Magnetization steps of spins 1/2 on a polyhedron of 10 triangles and 3 quadrilaterals

All 10 sites have spin s = 1/2. H = Σ J Sᵢ·Sⱼ over 21 bonds:
J = 1 on the path 1–2–…–10, 1–4, 1–8, 2–6, 2–7, 3–5, 3–6, 4–10, 5–9, 5–10, 6–9, 7–9, 8–10
Bound the lowest energy E(S) of each total spin. With M the total Sᶻ, which M are provably the ground state's in H − hM?

Bounds on E(S) are rounded outwards (lower ones down, upper ones up), and the largest ε is rounded up. Gaps, steps and percentages come from the printed numbers.

The polarized state has E(5) = 21×0.25 = 5.25. A magnon Σ uᵢS⁻ᵢ lowers this by ε if εuᵢ = Σⱼ J sⱼ(uᵢ − uⱼ). Here Σⱼ J sⱼ is 1.5 on {1}, 2 on {2,3,4,7,8,10} and 2.5 on {5,6,9}, which leads to ε(ε − 5/2)³(ε² − (9/2)ε + 4)³ = 0. The largest ε is the top root of ε² − (9/2)ε + 4, just under 3.2808 (3-fold). Magnons are bosons whose hard cores and SᶻSᶻ repulsion (J > 0) only raise the energy, so E(5 − k) ≥ 5.25 − 3.2808k, and ε is the saturation field.

For S = 3, split H − (27/8)M into solvable pieces, whose minima add up to a lower bound. S(A) sums the spins on the sites A, and a ⊗ b → c gives the sizes of two spins and of their sum. M′ is a piece's own M:
  (1/8) S₂·S(1,3) − (3/16)M′ is least at 1/2 ⊗ 1 → 1/2: (1/8)×(−1) − (3/16)×(1/2) = −7/32; likewise S₂·S(1,7), S₄·S(1,3), S₄·S(1,10), S₈·S(1,7) and S₈·S(1,10)
  (1/4) S(2,3,6)² − (3/4)M′ is least at spin 1/2: (1/4)×(3/4) − (3/4)×(1/2) = −3/16; likewise S(2,6,7)², S(3,4,5)², S(4,5,10)², S(7,8,9)² and S(8,9,10)²
  (1/4) S(3,5,6)² − (3/4)M′ is least at spin 1/2: (1/4)×(3/4) − (3/4)×(1/2) = −3/16; likewise S(5,9,10)² and S(6,7,9)²
  (1/4) S(5,6,9)² − (3/8)M′ is least at spin 1/2: (1/4)×(3/4) − (3/8)×(1/2) = 0
  (3/8) S(1,3)·S(2,4) − (3/4)M′ is least at 1 ⊗ 1 → 1: (3/8)×(−1) − (3/4)×1 = −9/8; likewise S(1,7)·S(2,8) and S(1,10)·S(4,8)
Bonds in several pieces get their full J: 2×3/8 + 2×1/8 = 1 on 1–2; 1/2 + 3/8 + 1/8 = 1 on 2–3; 2×1/2 = 1 on 2–6, 3–5, 5–6 (and bonds equivalent by symmetry). The pieces' fields total 3×3/4 + 6×3/16 = 27/8 on 1; 4×3/4 + 2×3/16 = 27/8 on 2, 3, 4, 7, 8, 10; 4×3/4 + 3/8 = 27/8 on 5, 6, 9. Subtract the squares' s(s+1) terms, 45/8. The sum is −6×7/32 − 6×3/16 − 3×3/16 − 3×9/8 − 45/8 = −12, so at M = S, E(S) ≥ −12 + (27/8)S.

A moment bound minimizes ⟨H⟩ requiring only ⟨O†O⟩ ≥ 0 for spin polynomials O of a given degree (at degree 3, scalars and vectors on connected sites), and that S² acts as S(S+1) in the moments used. From degree 2 it also uses two facts about a sector's lowest state: ⟨[H, Sᵢ·Sⱼ×Sₖ]⟩ = 0, and ⟨[O, [H, O]]⟩ ≥ 0 for O = Σ c Sᵢ·Sⱼ. At S = 3 the sizes are 12 (<0.1 s), 132 (<0.1 s) and 646 (0.4 s) moments. Certified bounds on E(S), with the pieces retuned for each S:
S | multiplets | magnons ≥ | pieces ≥ | degree 1 ≥ | degree 2 ≥ | degree 3 ≥ | trial ≤
4 | 9 | 1.969 | 1.539 | −2.280 | 1.828 | 1.969 | 1.970
3 | 35 | −1.312 | −1.875 | −4.900 | −1.130 | −1.008 | −0.976
2 | 75 | −4.593 | −5.250 | −6.864 | −3.301 | −3.196 | −3.108
1 | 90 | −7.874 | −6.250 | −8.174 | −4.714 | −4.590 | −4.500
0 | 42 | −11.154 | −6.250 | −8.798 | −5.365 | −5.233 | −5.224

Relative to the spectrum's width, about 5.25 + 5.224 = 10.474, the worst gaps to the trial energies are 57% for magnons (at S = 0), 20% for pieces (at S = 2), 41% for degree 1 (at S = 4), 2.0% for degree 2 (at S = 1) and 0.86% for degree 3 (at S = 1).

M = S is lowest wherever its trial energy − hS is below the lower bound − hS′ of every other spin S′. That proves these steps below saturation:
  M = 0 between h = 0 and −4.59 + 5.224 = 0.634
  M = 1 between h = −4.5 + 5.233 = 0.733 and −3.196 + 4.5 = 1.304
  M = 2 between h = −3.108 + 4.59 = 1.482 and −1.008 + 3.108 = 2.1
  M = 3 between h = −0.976 + 3.196 = 2.22 and 1.969 + 0.976 = 2.945
  M = 4 between h = 1.97 + 1.008 = 2.978 and 5.25 − 1.97 = 3.28
The widest of these, at 3/5 of the full M, spans 22% of the saturation field.